Barta's bound for the XXZ model on a 12-site fragment of the square lattice

For 12 spins 1/2, H = Σ (SᵢˣSⱼˣ + SᵢʸSⱼʸ + 0.5 SᵢᶻSⱼᶻ) over 14 bonds: 1–2, 2–3, 2–5, 3–6, 4–5, 4–8, 5–6, 5–9, 7–8, 7–10, 8–9, 8–11, 10–11, 11–12. Bound the lowest energy E with total Sᶻ = 0, and the step from E to the lowest energy with Sᶻ = 1.

Bounds are rounded outwards (lower ones down, upper ones up) unless marked “about”, and the stars' minima are rounded down. Errors and the step's range come from the printed bounds.

Rotating the sublattice {1,3,5,8,10,12} by π about z (Marshall) makes every exchange element −1/2, so E ≥ min Hψ/ψ for any ψ > 0 on the 924 configurations with 6 spins down. If a counts antiparallel bonds, ψ = 1 has Hψ/ψ = 1.75 − 0.75a. As a is at most 14 and averages 14×2×6×6/(12×11) = 84/11, −8.75 ≤ E ≤ −3.977.

Take ψ = tᵃ with t = 1.24. Exchanging an antiparallel bond's spins adds −½t^(the change in a) to the diagonal energy. The worst configuration at each a:
a | configurations | down spins of the worst | Hψ/ψ
14 | 2 | {2,4,6,7,9,11} | −1.75 − ½(4t⁻² + 2t⁻³ + 6t⁻⁴ + 2t⁻⁵) ≥ −5.186
12 | 16 | {1,3,5,7,8,11} | −1.25 − ½(4 + t⁻¹ + 2t⁻² + t⁻³ + 3t⁻⁴ + t⁻⁵) ≥ −5.371
11 | 24 | {2,4,6,7,9,10} | −1 − ½(t³ + 1 + 4t⁻² + t⁻³ + 3t⁻⁴ + t⁻⁵) ≥ −4.822
10 | 90 | {2,5,6,7,8,11} | −0.75 − ½(8 + 2t⁻¹) ≥ −5.557
9 | 136 | {1,3,4,8,9,10} | −0.5 − ½(2t² + t + 3 + 2t⁻¹ + t⁻²) ≥ −5.290
8 | 206 | {1,3,4,6,8,11} | −0.25 − ½(4t² + 2t + 2) ≥ −5.566
7 | 228 | {1,3,4,7,8,9} | −½(t⁵ + 3t² + 2 + t⁻¹) ≥ −5.176
6 | 136 | {1,2,3,4,7,8} | 0.25 − ½(2t³ + 4t²) ≥ −4.732
5 | 56 | {2,4,5,7,8,9} | 0.5 − ½(t⁵ + t⁴ + t² + t + 1) ≥ −4.037
4 | 22 | {4…9} | 0.75 − ½(2t⁵ + 2t²) ≥ −3.720
3 | 4 | {2…6,9} | 1 − ½(3t²) ≥ −1.307
2 | 4 | {1…6} | 1.25 − ½(2t⁴) ≥ −1.115
So E ≥ −5.566. Raising t worsens the row a = 8, and lowering it a = 10. Numerically, those values of a hold 17% and 29% of the true state's weight.

For comparison, a star of d bonds with Sᶻ = m has its lowest level at −Δ/4 − ½√((d+1)²/4 + (Δ² − 1)m²) if |m| ≤ (d − 1)/2, where Δ = 0.5 is the zz coupling. Its polarized states, at Δd/4, lie higher. H is the sum of the stars of 2 and 3 bonds around {2,4,6,7,9,11}, with the minima −0.125 − ½√(1.5² − 0.75×0.5²) and −0.125 − 4/4, so E ≥ −4×0.844 − 2×1.125 = −5.626.

The eigenvector certifies −4.91562 ≤ E ≤ −4.91561. Barta's and Rayleigh's bounds, each optimized, with parameters counted after symmetry and errors relative to that upper end:
  tᵃ (1 parameter): −5.558 (13%) and −4.672 (5.0%)
  a factor per bond (6 parameters): −5.232 (6.4%) and −4.796 (2.4%)
  + pairs at distance 2 (14 parameters): −5.044 (2.6%) and −4.865 (1.0%)
  + all pairs (25 parameters, 0.1 s): −5.012 (2.0%) and −4.9131 (0.051%)
Rayleigh's best t is about 1.332, and at its unrounded value Barta's bound is about −6.1.

With 5 spins down, such functions give [−4.841, −4.683]. So by them alone the step lies between −4.841 + 4.9131 = 0.0721 and −4.683 + 5.012 = 0.329. That sector's eigenvector certifies [−4.69339, −4.69338], and the two eigenvectors narrow the difference to [0.22222, 0.22224].